Raising a lower bound a few operators at a time: 8 electrons in 6 orbitals of the anion CC=[N-]

The anion C₂H₄N⁻ (SMILES CC=[N-], with its heavy atoms numbered from the left). Its heavy atoms lie in the xy plane. Bond lengths in Å: C2–N 1.20; C2–H7 1.23. We keep 8 electrons in 6 atom-centred combinations of RHF/cc-pVDZ orbitals, and freeze the other 16. They are 1 = sp(C2→H7), 2 = s(H7), 3 = sp(N), 4 = pz(C2), 5 = pz(N), 6 = p(N).

Let a_p and b_p remove an up and a down electron from orbital p, and E_pq = a_p†a_q + b_p†b_q. Then H = Σ h_pq E_pq + ½ Σ (pq|rs) (E_pq E_rs − δ_qr E_ps) is defined by these rounded integrals, with h_pq = h_qp and (pq|rs) = (qp|rs) = (rs|pq). Any others are set to zero. That can drop small repulsion integrals, apart from their mean field, which we add to h. With that and the rounding, this H is only a model of the active space. Energies are in millihartree.
h11 = −2844, h22 = −2118, h33 = −3412, h44 = −2687, h55 = −3307, h66 = −3211, h12 = −282, h13 = 30, h16 = −137, h23 = 2, h26 = −7, h36 = −18, h45 = −104
(11|11) = 790, (11|22) = 453, (11|33) = 297, (11|44) = 600, (11|55) = 349, (11|66) = 358, (22|22) = 710, (22|33) = 204, (22|44) = 347, (22|55) = 229, (22|66) = 239, (33|33) = 738, (33|44) = 310, (33|55) = 639, (33|66) = 596, (44|44) = 607, (44|55) = 370, (44|66) = 360, (55|55) = 724, (55|66) = 609, (66|66) = 636
(12|12) = 14, (13|13) = 2, (14|14) = 59, (15|15) = 2, (16|16) = 9, (24|24) = 5, (26|26) = 3, (34|34) = 4, (35|35) = 92, (36|36) = 83, (45|45) = 8, (46|46) = 3, (56|56) = 34
(11|13) = 2, (11|16) = −25, (11|23) = −7, (11|26) = 4, (11|36) = 5, (11|45) = −20, (22|12) = 17, (22|16) = −13, (22|23) = −10, (22|26) = 21, (22|36) = 8, (22|45) = −7, (33|12) = −11, (33|16) = −4, (33|23) = 3, (33|26) = 14, (33|36) = −5, (33|45) = −25, (44|12) = −14, (44|13) = 3, (44|16) = −8, (44|23) = −6, (44|45) = −12, (55|12) = −13, (55|16) = 3, (55|26) = 12, (55|36) = −2, (55|45) = −17, (66|12) = −13, (66|16) = 5, (66|26) = 12, (66|45) = −13
(12|16) = −3, (12|36) = 2, (13|36) = −7, (14|15) = −6, (14|24) = 4, (14|34) = −5, (14|35) = 5, (14|46) = −5, (14|56) = 5, (15|35) = −4, (15|46) = 2, (16|26) = −2, (16|36) = −4, (16|45) = 5, (23|36) = 4, (24|35) = 2, (26|36) = 2, (34|35) = −12

E₀ is the lowest energy of this finite-basis H for 8 electrons with total spin 0. ⟨H⟩ is linear in the moments γ_pq = ⟨E_pq⟩ and Γ(pq|rs) = ⟨E_pq E_rs⟩ − δ_qr γ_ps, the spin-free one- and two-electron reduced density matrices (RDMs). As H is real, we can take the state to be real, with γ_pq = γ_qp and Γ(pq|rs) = Γ(rs|pq) = Γ(qp|sr). Minimizing ⟨H⟩ over all values of the moments that meet a chosen set of necessary conditions is a semidefinite program, and gives a lower bound (the variational 2-RDM method, or bootstrap).

Our operators are the excitations E_pq, the triplet excitations M_pq = √6 b_p†a_q, the singlet pairs S_pq = b_q a_p + b_p a_q, the triplet pairs T_pq = √6 a_q a_p, the hole pairs S† and T†, and c_p = √2 a_p and c†. The square roots only clear fractions. Averaging a state over all directions of its spin leaves γ and Γ unchanged, so we always do so, for trial states too. Then γ and Γ determine the averages of our operators' products. Normal ordering gives
⟨E_pq†E_rs⟩ = δ_pr γ_qs + Γ(qp|rs)
⟨M_pq†M_rs⟩ = 3δ_pr γ_qs − Γ(qp|rs) − 2Γ(qs|rp)
⟨S_pq†S_rs⟩ = Γ(pr|qs) + Γ(ps|qr)
⟨T_pq†T_rs⟩ = Γ(pr|qs) − Γ(ps|qr)
For holes, add 2δ_pq w_rs + 2δ_rs w_pq − δ_ps w_rq − δ_rq w_ps to each Γ(pq|rs), where w = δ − γ.

The N-representability conditions that we impose are:
- Sum rules, two for the number of electrons and one for the total spin: Σ γ_pp = 8, Σ_r Γ(pq|rr) = 7γ_pq and Σ_r Γ(pr|rq) = −2γ_pq.
- Box bounds: 0 ≤ γ_pp ≤ 2, 0 ≤ Γ(pp|qq) ≤ 4, and any other γ is within ±1 and Γ within ±2.
- ⟨A†A⟩ ≥ 0 for each single operator A above.
- The square O†O has ⟨O†O⟩ ≥ 0 for every real combination O of the operators in a chosen basis, so that their moment matrix ⟨A†B⟩ is positive semidefinite. It has a block for each type of operator, and the constant 1 counts as type E. Complete blocks give the P (S, T), Q (S†, T†) and G (E, M) conditions.

This H is small enough to diagonalize, so we do that first. To make a trial state, we take the main kets of the exact lowest state, and optimize and round their amplitudes. This trial state, which we don't normalize, gives an upper bound. In its kets, pq creates the singlet pair a_p†b_q† + a_q†b_p†, and pp creates a_p†b_p†.
ψ = 100|12 33 45 66⟩ + 88|22 33 45 66⟩ + 84|12 33 44 66⟩ + 82|22 33 44 66⟩ + 71|11 33 45 66⟩ + 58|11 33 44 66⟩ + 58|12 33 55 66⟩ + 49|22 33 55 66⟩ + 46|11 33 55 66⟩ + 45|16 22 33 45⟩ − 43|11 26 33 45⟩ − 39|11 26 33 55⟩ + 36|16 22 33 55⟩ + 27|16 22 33 44⟩ − 25|11 26 33 44⟩ + 16|11 22 33 55⟩ + 14|11 22 33 45⟩ − 9|22 44 55 66⟩ − 8|12 44 55 66⟩ + 7|11 23 45 66⟩ − 7|13 22 45 66⟩ + 6|11 22 33 44⟩ + 6|11 23 55 66⟩ − 6|11 44 55 66⟩ + 6|14 25 33 66⟩ + 5|11 23 44 66⟩ − 5|13 22 44 66⟩ − 5|13 22 55 66⟩ + 3|11 22 36 55⟩ + 3|14 22 33 56⟩ − 3|16 22 44 55⟩ − 3|22 33 44 55⟩ + 2|11 22 36 45⟩ + 2|11 26 44 55⟩ − 2|12 33 44 55⟩
Its energy is U ≈ −13371.572, and its correlation energy, counted from the determinant of its most occupied natural orbitals, is 53. The orbitals hold 1.03, 1.18, 1.99, 1.08, 0.92 and 1.80 electrons. By the gap we mean U minus the lower bound, and by a gain or loss a rise or fall of the lower bound. We also solve with complete blocks beforehand, and use that bound and E₀ to judge our progress and decide when to stop.

We start from 21 operators, and add 45 by a quick search that, after each solve, takes the candidate with the highest estimated gain per operator. That gives this basis:
Complete blocks: S†
Block E: E11, E15, E25, E41, E42, E43, E44, E46, E54, E55, E62, E66
Block M: M12, M16, M21, M22, M31, M36, M44, M54
Block S: S11, S12, S22, S44, S45, S55
Block T: T12, T14, T24, T26, T46
Block T†: all but T24†
The bound is then −13414.6.

At each step we look for single operators or small groups that would rule out the current minimizer, and shortlist them, mainly by cheap estimates that use ψ. We try each candidate by solving again, and keep the one that raises the bound most per operator. Those that we show or work through are picked afterwards: the winner, and a sample that favours large gains and violations. Choices are made before rounding, and ties or very near ties are broken arbitrarily. Gains, losses and computed bounds follow from the rounded gaps, so a very small gain or loss shows as zero. Moments, matrix entries, weights and other diagnostics are each rounded from unrounded values, so they can disagree in the last digits, or show as zero when small. Numbers are computed in floating point unless they are called proved. Proved bounds are rounded outwards, and the windows between them come from the printed numbers, as do percentages. By the minimizer we mean the optimal moments, taken near their analytic centre if they aren't unique.

The dual solution is a certificate: it writes ⟨H⟩ as the bound plus nonnegative terms, such as weighted squares. A term's slack is its value in ψ, so the slacks add up to the gap and show where the bound, or ψ, falls short. In a tight certificate, an operator's square can therefore have a large weight only if the operator nearly annihilates ψ. A certificate's split into squares isn't unique, so squares that we quote in different places can come from different splits.

Step 1. The gap is 43.0. We try 30 candidates, and show 9.
(a) The minimizer has Γ(26|45) = −0.08 (−0.31 in ψ; coefficient 0 in ⟨H⟩). For A = E62, B = E45, C = E11 and D = E44,
⟨A†A⟩ = γ22 + Γ(26|62) = 0.37
⟨A†B⟩ = Γ(26|45) = −0.076, ⟨B†B⟩ = γ55 + Γ(45|54) = 1.57
⟨A†C⟩ = Γ(11|26) = −0.61, ⟨B†C⟩ = Γ(11|45) = 1.02, ⟨C†C⟩ = γ11 + Γ(11|11) = 1.51
⟨A†D⟩ = Γ(26|44) = −0.37, ⟨B†D⟩ = γ45 + Γ(44|45) = 1.41, ⟨C†D⟩ = Γ(11|44) = 1.00, ⟨D†D⟩ = γ44 + Γ(44|44) = 1.55
So O = A − 0.7B + 0.5C + 0.5D has ⟨O†O⟩ = −0.17, against 0.13 in ψ.
Adding E45 gains 11.5.
(b) The minimizer has Γ(55|55) = 0.22 (0.28 in ψ). For A = S55, B = S45 and C = S26,
⟨A†A⟩ = 2Γ(55|55) = 0.432
⟨A†B⟩ = 2Γ(45|55) = 0.768, ⟨B†B⟩ = Γ(44|55) + Γ(45|54) = 1.374
⟨A†C⟩ = 2Γ(25|65) = −0.11, ⟨B†C⟩ = Γ(24|65) + Γ(25|64) = 0.12, ⟨C†C⟩ = Γ(22|66) + Γ(26|62) = 1.19
So O = A − 0.6B + 0.1C has ⟨O†O⟩ = −0.019, against 0.044 in ψ.
Adding S26 gains 1.1.
Gains from other candidates: E12 → 6.7; E51 → 1.7; E64 → 1.4; S16 → 1.5; S16, S26 and S66 → 2.8; T56 → 0.0; T24† → 0.7.
We keep E45, which moves an electron from pz(N) to pz(C2). The operator E45 − 0.9 E44 takes an electron from the antibonding combination of pz(N) and pz(C2), φ5 − 0.9φ4 (where φ_p is orbital p), which holds only 0.06 electrons. So its square averages to only 0.16 in ψ, against 1.6 for E45 alone. The new certificate has E45 in the square of E44 − 0.74 E55 + 0.68 E54 − 0.48 E45 + …, with weight 103, and its cross terms with E45 supply −99 of the coefficient −208 of γ45 in ⟨H⟩.

In tables, O combines the new operators, and perhaps some already in the basis, so that its square has a negative average at the minimizer.

Step 2. The gap is 31.5. We try 30 candidates, and show 7.
Slack in each block or other part of the certificate, leaving out any that rounds to zero: single operators 0.1, E 9.4, M 0.7, S 3.2, S† 11.9, T† 6.2.
The off-diagonal moments that lower the minimizer's energy most, relative to ψ, are γ16 = 0.456 (0.426 in ψ; coefficient −274 in ⟨H⟩, counting every term with this moment), Γ(14|41) = −0.64 (−0.57 in ψ; coefficient 59 in ⟨H⟩), Γ(26|55) = −0.50 (−0.40 in ψ; coefficient 24 in ⟨H⟩) and Γ(35|53) = −0.940 (−0.916 in ψ; coefficient 92 in ⟨H⟩).
The minimizer has Γ(26|55) = −0.50 (−0.40 in ψ; coefficient 24 in ⟨H⟩) and Γ(22|55) = 1.24 (1.09 in ψ). For A = E62, B = E22, C = E55 and D = E66,
⟨A†A⟩ = γ22 + Γ(26|62) = 0.353
⟨A†B⟩ = Γ(22|26) = −0.279, ⟨B†B⟩ = γ22 + Γ(22|22) = 1.79
⟨A†C⟩ = Γ(26|55) = −0.497, ⟨B†C⟩ = Γ(22|55) = 1.243, ⟨C†C⟩ = γ55 + Γ(55|55) = 1.24
⟨A†D⟩ = γ26 + Γ(26|66) = −0.806, ⟨B†D⟩ = Γ(22|66) = 2.01, ⟨C†D⟩ = Γ(55|66) = 1.53, ⟨D†D⟩ = γ66 + Γ(66|66) = 3.24
So O = A − 0.6B + 0.6C + 0.4D has ⟨O†O⟩ = −0.070, against 0.13 in ψ.
Adding E22 gains 9.8.
Other candidates:
add | O | ⟨O†O⟩ | in ψ | gain
1 | E55 + 0.5 E66 − 0.4 E54 + 0.2 E45 − 1.6 | −0.055 | 0.033 | 8.1
E33 | E55 − 0.7 E33 − 0.4 E54 + 0.4 E66 + 0.3 E45 − 0.16 E11 | −0.014 | 0.038 | 1.0
E65 | E41 − 0.7 E42 + 0.7 E65 − 0.6 E46 | −0.11 | 0.12 | 1.4
M61 | M61 + 0.9 M54 + 0.7 M44 − 0.5 M21 | −0.20 | 0.046 | 1.1
S16 | S45 − 0.9 S55 − 0.5 S44 + 0.4 S16 − 0.3 S11 | −0.16 | 0.16 | 1.2
T24† | T24† − 0.8 T15† | −0.32 | 0.11 | 1.8
We keep E22, which counts the electrons in s(H7).

Step 3. The gap is 21.73. We try 29 candidates, and show 10.
Slack by part: E 6.5, M 0.9, S 2.0, S† 8.3, T† 4.0.
Terms with most slack, taking at most one from each block: the square of E55 − 0.67 E44 − 0.57 E54 + 0.54 E45 + … with weight 125 has 4.3; the square of S33† + 0.95 S12† + 0.88 S22† − 0.63 S13† + … with weight 33 has 3.0; the square of T56† − 0.61 T46† − 0.51 T15† + 0.28 T14† + … with weight 60 has 2.3.
Off the diagonal, the energy is lowered most by γ16 = 0.455 (0.426 in ψ; coefficient −274 in ⟨H⟩), Γ(14|14) = −0.031 (−0.001 in ψ; coefficient 59 in ⟨H⟩) and Γ(14|41) = −0.596 (−0.568 in ψ; coefficient 59 in ⟨H⟩).
The minimizer has Γ(13|55) = −0.094 (−0.067 in ψ; coefficient 0 in ⟨H⟩) and Γ(11|55) = 1.06 (0.99 in ψ). For A = E31, B = E11, C = E55 and D = E45,
⟨A†A⟩ = γ11 + Γ(13|31) = 0.0132
⟨A†B⟩ = Γ(11|13) = −0.0353, ⟨B†B⟩ = γ11 + Γ(11|11) = 1.492
⟨A†C⟩ = Γ(13|55) = −0.0936, ⟨B†C⟩ = Γ(11|55) = 1.063, ⟨C†C⟩ = γ55 + Γ(55|55) = 1.257
⟨A†D⟩ = Γ(13|45) = −0.0499, ⟨B†D⟩ = Γ(11|45) = 0.985, ⟨C†D⟩ = Γ(45|55) = 0.419, ⟨D†D⟩ = γ55 + Γ(45|54) = 1.54
So O = A − 0.2B + 0.2C + 0.1D has ⟨O†O⟩ = −0.0024, against 0.0086 in ψ.
Adding E31 gains 0.25. The new minimizer satisfies this square mainly by moving Γ(13|55) from −0.094 to −0.072.
Other candidates:
add | O | ⟨O†O⟩ | in ψ | gain
E14 | E25 + 0.8 E14 − 0.2 E46 | −0.065 | 0.067 | 0.87
E16 | E11 + 0.9 E22 − 0.8 E66 − 0.7 E16 − 0.7 E55 + 0.35 E54 | −0.049 | 0.049 | 3.61
E61 | E61 + 0.6 E11 − 0.6 E55 − 0.2 E45 − 0.2 E66 | −0.039 | 0.027 | 3.06
E65 | E41 + 0.9 E65 − 0.8 E42 − 0.5 E46 | −0.19 | 0.12 | 1.89
M32 | M12 + M22 + 0.9 M32 + 0.1 M44 | −0.022 | 0.022 | 0.43
M45 | M44 − 0.7 M45 + 0.7 M54 | −0.076 | 0.0073 | 1.30
M62 | M22 + 0.84 M12 − 0.5 M62 − 0.1 M54 | −0.011 | 0.010 | 0.30
S16 | S45 − 0.7 S44 − 0.7 S55 + 0.5 S16 − 0.3 S11 | −0.27 | 0.22 | 1.98
T24† | T15† − 0.9 T24† − 0.7 T56† | −0.35 | 0.061 | 3.06
We keep E16, which moves an electron from p(N) to sp(C2→H7).

Step 4. The gap is 18.12. We try 29 candidates, and show 10.
(a) The minimizer has Γ(22|26) = −0.253 (−0.240 in ψ; coefficient 42 in ⟨H⟩) and Γ(11|22) = 0.919 (0.885 in ψ). For A = M22, B = M12 and C = M62,
⟨A†A⟩ = 3γ22 − 3Γ(22|22) = 1.791
⟨A†B⟩ = −3Γ(12|22) = −1.6090, ⟨B†B⟩ = 3γ22 − 2Γ(11|22) − Γ(12|21) = 1.457
⟨A†C⟩ = −3Γ(22|26) = 0.760, ⟨B†C⟩ = −Γ(12|26) − 2Γ(16|22) = −0.652, ⟨C†C⟩ = 3γ22 − 2Γ(22|66) − Γ(26|62) = 0.354
So O = A + 0.8B − 0.6C has ⟨O†O⟩ = −0.010, against 0.0038 in ψ.
Adding M62 gains 0.34.
(b) The minimizer has Γ(12|54) = 1.00 (0.85 in ψ; coefficient 0 in ⟨H⟩) and Γ(14|52) = −0.46 (−0.41 in ψ; coefficient 0 in ⟨H⟩). For A = T24† and B = T15†,
⟨A†A⟩ = 6 − 3γ22 − 3γ44 + Γ(22|44) − Γ(24|42) = 1.08
⟨A†B⟩ = Γ(12|54) − Γ(14|52) = 1.46, ⟨B†B⟩ = 6 − 3γ11 − 3γ55 + Γ(11|55) − Γ(15|51) = 1.57
So O = A − 0.8B has ⟨O†O⟩ = −0.25, against 0.11 in ψ.
Adding T24† gains 2.16.
Gains from other candidates: E14 → 0.55; E51 → 1.05; E52 → 0.44; E65 → 1.97; M32 → 0.38; M55 → 0.52; M55 and M61 → 1.80; S16 → 1.89.
We keep T24†, which puts a triplet pair into s(H7) and pz(C2). The operator T24† + 0.9 T25† puts an electron into the bonding combination of pz(C2) and pz(N), φ4 + 0.9φ5, which already holds 1.94 electrons. So its square averages to only 0.12 in ψ, against 1.1 for T24† alone. The new certificate has T24† in the square of T56† + 0.63 T25† + 0.62 T34† + 0.27 T24† + …, with weight 40, and its cross terms with T24† supply −41 of the coefficient −208 of γ45 in ⟨H⟩.

Step 5. The gap is 15.96. We try 29 candidates, and show 10.
Slack by part: E 3.9, M 1.0, S 1.9, S† 6.7, T† 2.5.
Terms with most slack: the square of E55 − 0.85 E44 + 0.73 E66 − 0.63 E54 + … with weight 103 has 3.4; the square of S12† + 0.92 S33† + 0.83 S22† + 0.62 S26† + … with weight 30 has 2.9.
Off the diagonal, the energy is lowered most by γ16 = 0.443 (0.426 in ψ; coefficient −274 in ⟨H⟩), Γ(14|14) = −0.04 (0.00 in ψ; coefficient 59 in ⟨H⟩) and Γ(56|56) = −0.07 (−0.01 in ψ; coefficient 34 in ⟨H⟩).
add | O | ⟨O†O⟩ | in ψ | gain
E12 | E44 − 0.7 E12 − 0.7 E22 + 0.4 E11 − 0.4 E45 + 0.3 E54 | −0.021 | 0.036 | 2.19
E35 | E35 + 0.5 E41 − 0.4 E42 − 0.2 E46 − 0.1 E15 | −0.011 | 0.010 | 0.08
E52 | E41 − 0.9 E25 − 0.8 E15 + 0.8 E52 − 0.5 E46 | −0.017 | 0.075 | 0.23
M11 | M11 − 0.7 M12 + 0.5 M21 − 0.3 M16 − 0.1 M44 | −0.018 | 0.029 | 0.37
M45 | M44 + 0.7 M54 − 0.6 M45 + 0.1 M21 | −0.034 | 0.0081 | 0.41
M45, M55 | M55 + 0.8 M12 + 0.8 M45 + 0.6 M22 − 0.6 M54 | −0.13 | 0.029 | 1.14
M61 | M61 + 0.5 M12 + 0.2 M16 | −0.017 | 0.039 | 0.72
S16 | S44 − 0.9 S45 + 0.7 S11 − 0.7 S16 − 0.5 S22 | −0.30 | 0.18 | 2.00
S16, S66 | S44 − 0.9 S45 − 0.8 S16 + 0.7 S11 − 0.5 S22 + 0.3 S66 | −0.53 | 0.15 | 3.19
S26 | S22 − 0.9 S12 + 0.4 S26 | −0.036 | 0.021 | 0.93
We keep E12, which moves an electron from s(H7) to sp(C2→H7). The operator E12 + 2.3 E62 puts an electron into the bonding combination of sp(C2→H7) and p(N), φ1 + 2.3φ6, which already holds 1.99 electrons. So its square averages to only 0.10 in ψ, against 1.4 for E12 alone. The new certificate has E12 in the square of E55 − 0.93 E44 − 0.65 E54 + 0.5 E62 + 0.23 E12 + …, with weight 91.

Step 6. The gap is 13.77. We try 29 candidates, and show 11.
(a) The minimizer has Γ(14|65) = −0.09 (0.00 in ψ; coefficient 10 in ⟨H⟩) and Γ(24|65) = 0.06 (0.00 in ψ; coefficient 0 in ⟨H⟩). For A = E41, B = E65, C = E42 and D = E46,
⟨A†A⟩ = γ11 + Γ(14|41) = 0.44
⟨A†B⟩ = Γ(14|65) = −0.091, ⟨B†B⟩ = γ55 + Γ(56|65) = 0.12
⟨A†C⟩ = γ12 + Γ(14|42) = 0.381, ⟨B†C⟩ = Γ(24|65) = 0.061, ⟨C†C⟩ = γ22 + Γ(24|42) = 0.60
⟨A†D⟩ = γ16 + Γ(14|46) = 0.23, ⟨B†D⟩ = Γ(46|56) = 0.09, ⟨C†D⟩ = γ26 + Γ(24|46) = −0.18, ⟨D†D⟩ = γ66 + Γ(46|64) = 0.80
So O = A + B − 0.8C − 0.5D has ⟨O†O⟩ = −0.21, against 0.14 in ψ.
Adding E65 gains 2.10.
(b) The minimizer has Γ(12|66) = 1.61 (1.66 in ψ; coefficient −26 in ⟨H⟩) and Γ(11|26) = −0.611 (−0.576 in ψ; coefficient 8 in ⟨H⟩). For A = M61, B = M21 and C = M62,
⟨A†A⟩ = 3γ11 − 2Γ(11|66) − Γ(16|61) = 0.352
⟨A†B⟩ = −2Γ(11|26) − Γ(12|61) = 0.602, ⟨B†B⟩ = 3γ11 − 2Γ(11|22) − Γ(12|21) = 1.03
⟨A†C⟩ = 3γ12 − 2Γ(12|66) − Γ(16|62) = 0.324, ⟨B†C⟩ = −3Γ(12|62) = 0.43, ⟨C†C⟩ = 3γ22 − 2Γ(22|66) − Γ(26|62) = 0.37
So O = A − 0.4B − 0.4C has ⟨O†O⟩ = −0.027, against 0.014 in ψ.
Adding M61 and M62 gains 1.17, and separately they gain 0.51 and 0.23.
Gains from other candidates: E21 → 1.30; E26 → 0.88; E51 → 0.28; M55 → 0.26; S16 → 2.06; S16, S26 and S66 → 3.54; S26 → 1.79; S33 → 0.17; S66 → 1.03.
We keep E65, which moves an electron from pz(N) to p(N). The operator E65 − 0.5 E25 puts an electron into the combination of orbitals φ6 − 0.5φ2, which already holds 1.99 electrons. So its square averages to only 0.0077 in ψ, against 0.11 for E65 alone. The new certificate has E65 in the square of E25 − 0.98 E41 + 0.79 E42 − 0.73 E65 + …, with weight 13.

Step 7. The gap is 11.67. We try 30 candidates, and show 7.
Terms with most slack: the square of E55 − 0.86 E44 + 0.64 E62 − 0.61 E54 + … with weight 96 has 1.9; the square of S12 − 0.64 S22 − 0.53 S11 − 0.12 S44 + … with weight 40 has 1.6; the square of S14† + 0.58 S46† + 0.52 S24† + 0.47 S56† + … with weight 57 has 1.4.
Off the diagonal, the energy is lowered most by γ16 = 0.441 (0.426 in ψ; coefficient −274 in ⟨H⟩), Γ(14|41) = −0.597 (−0.568 in ψ; coefficient 59 in ⟨H⟩), Γ(14|14) = −0.027 (−0.001 in ψ; coefficient 59 in ⟨H⟩) and Γ(35|35) = −0.057 (−0.044 in ψ; coefficient 92 in ⟨H⟩).
add | O | ⟨O†O⟩ | in ψ | gain
E21 | E22 − 0.9 E44 − 0.8 E21 − 0.8 E55 + 0.7 E66 | −0.034 | 0.034 | 1.54
E21, E26, E61 | E21 − 0.8 E61 − 0.7 E22 + 0.6 E55 − 0.3 E54 − 0.2 E26 | −0.049 | 0.044 | 4.20
E61 | E61 − 0.9 E62 + 0.5 E11 − 0.4 E12 − 0.4 E55 − 0.3 E66 | −0.033 | 0.013 | 1.24
M61 | M61 + 0.7 M54 + 0.5 M44 − 0.4 M22 + 0.2 M16 | −0.037 | 0.043 | 0.23
M62 | M22 − 0.8 M62 + 0.7 M12 | −0.036 | 0.0055 | 0.57
S26 | S22 − 0.9 S12 + 0.4 S26 | −0.033 | 0.021 | 0.97
S66 | S12 − 0.6 S22 − 0.53 S11 + 0.1 S66 | −0.022 | 0.016 | 0.87
We keep E21, which moves an electron from sp(C2→H7) to s(H7). The operator E21 − 0.9 E22 takes an electron from the antibonding combination of sp(C2→H7) and s(H7), φ1 − 0.9φ2, which holds only 0.22 electrons. So its square averages to only 0.20 in ψ, against 1.3 for E21 alone. The new certificate has E21 in the square of E22 − 0.78 E21 + 0.65 E12 − 0.65 E11 + …, with weight 122, and its cross terms with E21 supply −190 of the coefficient −564 of γ12 in ⟨H⟩.

Step 8. The gap is 10.13. We try 29 candidates, and show 9.
add | O | ⟨O†O⟩ | in ψ | gain
E26 | E22 − 0.8 E62 − 0.5 E66 − 0.4 E21 + 0.4 E26 − 0.1 E55 | −0.014 | 0.013 | 1.80
E36 | E22 − 0.85 E21 − 0.7 E11 − 0.7 E36 + 0.55 E12 − 0.16 E44 | −0.0043 | 0.011 | 0.07
E61 | E61 − 0.7 E21 + 0.7 E22 − 0.6 E55 − 0.6 E62 − 0.3 E44 | −0.033 | 0.014 | 1.25
M45 | M21 + 0.8 M12 + 0.8 M45 + 0.64 M54 + 0.46 M16 | −0.017 | 0.10 | 0.05
M61 | M61 + 0.8 M54 + 0.6 M44 − 0.4 M22 + 0.2 M16 | −0.029 | 0.043 | 0.15
M62 | M22 − 0.9 M62 + 0.7 M12 | −0.032 | 0.0080 | 0.41
S16, S66 | S12 − S22 + 0.8 S55 − 0.5 S16 − 0.5 S45 + 0.2 S66 | −0.054 | 0.058 | 0.87
S26 | S12 − 0.9 S22 − 0.3 S11 − 0.3 S26 | −0.024 | 0.016 | 0.68
S66 | S12 − 0.6 S11 − 0.6 S22 + 0.1 S66 | −0.020 | 0.016 | 0.54
We keep E26, which moves an electron from p(N) to s(H7).

Step 9. The gap is 8.33. We try 30 candidates, and show 7.
Slack by part: E 2.4, M 0.4, S 0.7, S† 3.7, T† 1.1.
(a) The minimizer has Γ(11|22) = 0.906 (0.885 in ψ) and Γ(12|26) = −0.650 (−0.632 in ψ; coefficient 0 in ⟨H⟩). For A = M22, B = M12 and C = M62,
⟨A†A⟩ = 3γ22 − 3Γ(22|22) = 1.756
⟨A†B⟩ = −3Γ(12|22) = −1.604, ⟨B†B⟩ = 3γ22 − 2Γ(11|22) − Γ(12|21) = 1.472
⟨A†C⟩ = −3Γ(22|26) = 0.734, ⟨B†C⟩ = −Γ(12|26) − 2Γ(16|22) = −0.647, ⟨C†C⟩ = 3γ22 − 2Γ(22|66) − Γ(26|62) = 0.319
So O = A + 0.8B − 0.7C has ⟨O†O⟩ = −0.015, against 0.0069 in ψ.
Adding M62 gains 0.21.
(b) The minimizer has Γ(12|61) = 0.615 (0.599 in ψ; coefficient −6 in ⟨H⟩). For A = E61, B = E21, C = E22 and D = E55,
⟨A†A⟩ = γ11 + Γ(16|61) = 0.3057
⟨A†B⟩ = Γ(12|61) = 0.6146, ⟨B†B⟩ = γ11 + Γ(12|21) = 1.2940
⟨A†C⟩ = Γ(16|22) = 0.6486, ⟨B†C⟩ = γ12 + Γ(12|22) = 1.402, ⟨C†C⟩ = γ22 + Γ(22|22) = 1.778
⟨A†D⟩ = Γ(16|55) = 0.4449, ⟨B†D⟩ = Γ(12|55) = 0.777, ⟨C†D⟩ = Γ(22|55) = 1.091, ⟨D†D⟩ = γ55 + Γ(55|55) = 1.217
So O = A − 0.6B + 0.2C − 0.18D has ⟨O†O⟩ = −0.0034, against 0.012 in ψ.
Adding E61 gains 0.86.
Gains from other candidates: E24 → 0.03; E36 → 0.09; M66 → 0.12; S16 → 0.30; S66 → 0.27.
We keep E61, which moves an electron from sp(C2→H7) to p(N).

Step 10. The gap is 7.47. We try 29 candidates, and show 8.
(a) The minimizer has Γ(12|12) = 0.301 (0.316 in ψ; coefficient 14 in ⟨H⟩) and Γ(11|11) = 0.447 (0.458 in ψ). For A = S12, B = S11, C = S22 and D = S16,
⟨A†A⟩ = Γ(11|22) + Γ(12|21) = 1.1689
⟨A†B⟩ = 2Γ(11|12) = 0.8854, ⟨B†B⟩ = 2Γ(11|11) = 0.8933
⟨A†C⟩ = 2Γ(12|22) = 1.0645, ⟨B†C⟩ = 2Γ(12|12) = 0.6018, ⟨C†C⟩ = 2Γ(22|22) = 1.196
⟨A†D⟩ = Γ(11|26) + Γ(12|61) = 0.0318, ⟨B†D⟩ = 2Γ(11|16) = 0.4789, ⟨C†D⟩ = 2Γ(12|62) = −0.303, ⟨D†D⟩ = Γ(11|66) + Γ(16|61) = 1.022
So O = A − 0.9B − 0.39C + 0.26D has ⟨O†O⟩ = −0.0042, against 0.022 in ψ.
Adding S16 gains 0.36.
(b) The minimizer has Γ(12|23) = 0.123 (0.104 in ψ; coefficient 0 in ⟨H⟩) and Γ(11|22) = 0.902 (0.885 in ψ). For A = M12, B = M22 and C = M32,
⟨A†A⟩ = 3γ22 − 2Γ(11|22) − Γ(12|21) = 1.468
⟨A†B⟩ = −3Γ(12|22) = −1.5968, ⟨B†B⟩ = 3γ22 − 3Γ(22|22) = 1.746
⟨A†C⟩ = −Γ(12|23) − 2Γ(13|22) = 0.0949, ⟨B†C⟩ = −3Γ(22|23) = −0.1226, ⟨C†C⟩ = 3γ22 − 2Γ(22|33) − Γ(23|32) = 0.021
So O = A + B + C has ⟨O†O⟩ = −0.014, against 0.016 in ψ.
Adding M32 gains 0.24.
Gains from other candidates: E51 → 0.35; M11 → 0.23; M45 → 0.16; M61 → 0.25; M63 → 0.05; M66 → 0.05.
We keep S16, which takes a singlet pair from sp(C2→H7) and p(N).

Step 11. The gap is 7.11. We try 29 candidates, and show 10.
(a) The minimizer has Γ(11|22) = 0.900 (0.885 in ψ) and Γ(22|26) = −0.245 (−0.240 in ψ; coefficient 42 in ⟨H⟩). For A = M22, B = M12 and C = M62,
⟨A†A⟩ = 3γ22 − 3Γ(22|22) = 1.7409
⟨A†B⟩ = −3Γ(12|22) = −1.5957, ⟨B†B⟩ = 3γ22 − 2Γ(11|22) − Γ(12|21) = 1.471
⟨A†C⟩ = −3Γ(22|26) = 0.7356, ⟨B†C⟩ = −Γ(12|26) − 2Γ(16|22) = −0.6563, ⟨C†C⟩ = 3γ22 − 2Γ(22|66) − Γ(26|62) = 0.328
So O = A + 0.8B − 0.6C has ⟨O†O⟩ = −0.0054, against 0.0038 in ψ.
Adding M62 gains 0.31.
(b) The minimizer has Γ(14|52) = −0.371 (−0.406 in ψ; coefficient 0 in ⟨H⟩). For A = M21, B = M11, C = M54 and D = M44,
⟨A†A⟩ = 3γ11 − 2Γ(11|22) − Γ(12|21) = 1.028
⟨A†B⟩ = −3Γ(11|12) = −1.326, ⟨B†B⟩ = 3γ11 − 3Γ(11|11) = 1.745
⟨A†C⟩ = −Γ(12|54) − 2Γ(14|52) = −0.119, ⟨B†C⟩ = −Γ(11|45) − 2Γ(14|51) = −0.011, ⟨C†C⟩ = 3γ44 − 2Γ(44|55) − Γ(45|54) = 1.301
⟨A†D⟩ = −Γ(12|44) − 2Γ(14|42) = −0.004, ⟨B†D⟩ = −Γ(11|44) − 2Γ(14|41) = 0.148, ⟨C†D⟩ = −3Γ(44|45) = −1.556, ⟨D†D⟩ = 3γ44 − 3Γ(44|44) = 1.935
So O = A + 0.7B + 0.7C + 0.5D has ⟨O†O⟩ = −0.019, against 0.037 in ψ.
Adding M11 gains 0.33.
Gains from other candidates: E24 → 0.02; E35 → 0.07; E51 → 0.26; M13, M45 and M55 → 0.51; M45 → 0.18; M66 → 0.08; S33 → 0.21; S66 → 0.16.
We keep M11, which flips the spin in sp(C2→H7). To see why M21 and M11 go together, note that M21|11 33 45 66⟩ = −M11|12 33 45 66⟩. These kets have amplitudes 71 and 100 in ψ, so they cancel in M21 + 0.71 M11. Its square averages to 0.031 in ψ, against 1.0 for M21 alone. The new certificate has M11 in the square of M21 + 0.89 M11 + 0.38 M54 + 0.24 M44 + …, with weight 26, and its cross terms with M11 supply −17 of the coefficient −40 of Γ(11|45) in ⟨H⟩.

Step 12. The gap is 6.78. We try 30 candidates, and show 6.
Off the diagonal, the energy is lowered most by Γ(14|41) = −0.61 (−0.57 in ψ; coefficient 59 in ⟨H⟩), Γ(14|14) = −0.026 (−0.001 in ψ; coefficient 59 in ⟨H⟩) and Γ(35|35) = −0.054 (−0.044 in ψ; coefficient 92 in ⟨H⟩).
add | O | ⟨O†O⟩ | in ψ | gain
E32 | E32 + 0.83 E44 − 0.42 E45 + 0.4 E54 − 0.35 E55 − 0.35 E66 | −0.0031 | 0.0071 | 0.11
E51 | E41 − 0.6 E25 − 0.5 E42 − 0.4 E15 + 0.37 E51 − 0.3 E46 | −0.0087 | 0.024 | 0.16
M26 | M21 + 0.7 M11 − 0.3 M26 + 0.3 M54 − 0.2 M16 + 0.2 M44 | −0.0070 | 0.0081 | 0.40
M66 | M31 − 0.86 M21 + 0.8 M66 − 0.74 M12 − 0.7 M54 − 0.55 M44 | −0.0068 | 0.037 | 0.07
S13, S23, S36 | S55 − 0.7 S13 − 0.7 S45 + 0.6 S23 + 0.3 S36 | −0.089 | 0.056 | 0.19
S33 | S45 − 0.9 S55 − 0.5 S44 − 0.07 S33 | −0.010 | 0.0069 | 0.25
We keep M26, which moves an electron from p(N) to s(H7) and flips its spin. Note that M26|12 33 45 66⟩ = −M16|22 33 45 66⟩. These kets have amplitudes 100 and 88 in ψ, so they cancel in M26 + 1.1 M16. Its square averages to 0.21 in ψ, against 2.2 for M26 alone. The new certificate has M26 in the square of M21 + 0.86 M11 − 0.48 M12 − 0.35 M26 − 0.33 M16 + …, with weight 41, and its cross terms with M26 supply −86 of the coefficient −274 of γ16 in ⟨H⟩.

Step 13. The gap is 6.38. We try 31 candidates, and show 9.
Terms with most slack: the square of S33† + 0.61 S12† − 0.53 S13† + 0.52 S11† + … with weight 67 has 1.2; the square of E55 − 0.55 E44 − 0.55 E11 + 0.54 E45 + … with weight 128 has 0.9; the square of M21 + 0.64 M11 + 0.45 M54 + 0.32 M44 + … with weight 31 has 0.40.
add | O | ⟨O†O⟩ | in ψ | gain
E35 | E35 + 0.7 E41 − 0.5 E42 − 0.3 E46 | −0.030 | 0.022 | 0.14
E51 | E41 − 0.5 E25 − 0.5 E42 + 0.38 E51 − 0.36 E15 − 0.25 E46 | −0.0061 | 0.020 | 0.11
E52 | E65 + 0.78 E41 − 0.56 E25 − 0.36 E46 − 0.32 E42 + 0.32 E52 | −0.00067 | 0.027 | 0.02
M32 | M12 + 0.9 M32 + 0.75 M22 − 0.23 M11 + 0.1 M16 + 0.05 M44 | −0.0072 | 0.014 | 0.17
M45, M55 | M45 + 0.6 M55 + 0.5 M12 + 0.5 M21 + 0.28 M16 | −0.035 | 0.050 | 0.27
M45, M55, M62 | M45 + 0.8 M11 + 0.8 M21 + 0.7 M55 + 0.3 M62 | −0.043 | 0.033 | 0.52
S13, S23, S36 | S55 − 0.7 S13 − 0.7 S45 + 0.6 S23 + 0.3 S36 | −0.092 | 0.056 | 0.19
S26, S33, S66 | S55 − 0.6 S16 − 0.6 S45 + 0.5 S26 + 0.3 S66 + 0.05 S33 | −0.047 | 0.056 | 0.53
S33 | S45 − 0.8 S55 − 0.6 S44 − 0.1 S11 − 0.07 S33 | −0.013 | 0.013 | 0.21
We keep S33, which takes a singlet pair from sp(N).

Steps 14 to 23, showing only what we keep:
step | gap | add | O | ⟨O†O⟩ | in ψ | gain
14 | 6.17 | S66 | S55 + 0.9 S12 − 0.9 S22 − 0.7 S45 − 0.4 S16 + 0.2 S66 | −0.026 | 0.065 | 0.20
15 | 5.97 | M13, M33 | M33 − 0.4 M31 − 0.1 M13 | −0.0063 | 0.0053 | 0.48
16 | 5.49 | M45, M61, M62 | M61 + 0.8 M44 + 0.67 M54 − 0.5 M45 − 0.5 M62 − 0.2 M21 | −0.024 | 0.029 | 0.50
17 | 4.99 | M55 | M45 + 0.65 M55 + 0.6 M21 + 0.54 M12 + 0.3 M16 − 0.06 M13 | −0.010 | 0.039 | 0.19
18 | 4.80 | 1 | (no short one found with round coefficients and a sizeable violation) | – | – | 0.21
19 | 4.59 | S26 | S12 − 0.66 S22 − 0.5 S11 − 0.2 S26 + 0.16 S16 − 0.1 S44 | −0.0063 | 0.014 | 0.23
20 | 4.36 | E51 | E41 − 0.6 E25 − 0.5 E42 − 0.4 E15 + 0.35 E51 − 0.3 E46 | −0.013 | 0.024 | 0.21
21 | 4.15 | E24 | E65 + 0.8 E25 + 0.7 E15 − 0.46 E24 − 0.26 E41 − 0.16 E51 | −0.0040 | 0.0073 | 0.15
22 | 4.00 | E52 | E41 − 0.8 E42 + 0.6 E51 − 0.5 E52 − 0.2 E46 | −0.0040 | 0.0064 | 0.09
23 | 3.91 | M32 | M33 − 0.72 M22 − 0.6 M32 − 0.54 M12 + 0.4 M62 − 0.09 M13 | −0.0024 | 0.0065 | 0.08

With 26 operators added, the bound is −13375.40 and the gap is 3.83. We stop here, because little is left to gain in this way.

Gains from completing one block: E → 0.55; M → 0.21; S → 0.03; T → 0.00.
Completing every block, which gives all of P, Q and G, would leave a gap of 3.14. Adding the T1 and T2 conditions as well, ⟨O†O + OO†⟩ ≥ 0 for every cubic O, would leave 0.698.

To see which of the first 18 choices still matter, we take each out of the final basis in turn:
operators | gain when added | loss if removed now
E45 | 11.5 | 9.83
E22 | 9.8 | 1.12
E16 | 3.61 | 0.25
T24† | 2.16 | 0.65
E12 | 2.19 | 1.63
E65 | 2.10 | 0.07
E21 | 1.54 | 0.22
E26 | 1.80 | 0.11
E61 | 0.86 | 1.29
S16 | 0.36 | 0.57
M11 | 0.33 | 0.18
M26 | 0.40 | 0.20
S33 | 0.21 | 0.09
S66 | 0.20 | 0.32
M13, M33 | 0.48 | 0.56
M45, M61, M62 | 0.50 | 0.82
M55 | 0.19 | 0.23
1 | 0.21 | 0.31

Call an orbital full if it holds over 1.5 electrons in ψ, empty if under 0.5, and otherwise half-full. This is what the bound loses when a whole class of operators is taken out of the basis, leaving aside the constant and any linear operators:
block | takes electrons from | puts them into | operators | loss
E | half-full | half-full | 15 | 67.6
E | full | half-full | 4 | 0.84
E | half-full | full | 3 | 5.98
E | full | full | 1 | 0.03
M | half-full | half-full | 8 | 2.10
M | full | half-full | 3 | 0.73
M | half-full | full | 4 | 1.10
M | full | full | 2 | 0.54
S | half-full, half-full | – | 6 | 1.73
S | full, half-full | – | 2 | 0.66
S | full, full | – | 2 | 0.38
S† | – | half-full, half-full | 10 | 109.7
S† | – | full, half-full | 8 | 42.4
S† | – | full, full | 3 | 154.0
T | half-full, half-full | – | 3 | 0.00
T | full, half-full | – | 2 | 0.00
T† | – | half-full, half-full | 6 | 6.54
T† | – | full, half-full | 8 | 7.23
T† | – | full, full | 1 | 0.71

The sum-of-squares certificate for the conditions that we chose, rounded to rational numbers and verified in exact arithmetic, proves E₀ ≥ −13375.41. These are some of its main squares:
weight | operator | slack
176 | S22† + 0.39 S12† + 0.28 S16† − 0.2 S11† + … | 0.13
140 | E11 + 0.75 E44 − 0.55 E55 − 1.54 + … | 0.53
100 | T56† − 0.59 T15† − 0.19 T14† + 0.15 T24† + … | 0.10
56 | M22 + 0.92 M12 − 0.48 M21 − 0.35 M62 + … | 0.19
49 | E55 − 0.76 E22 + 0.56 E45 − 0.48 E54 + … | 0.23
28 | S12 − 0.61 S22 − 0.6 S11 + 0.38 S16 + … | 0.18

With the trial state, we have proved −13375.41 ≤ E₀ ≤ −13371.57, a window of 3.84, or 7.2% of ψ's correlation energy. Our earlier diagonalization gave E₀ ≈ −13372.20, so the lower bound is off by 3.21 and the upper by 0.63.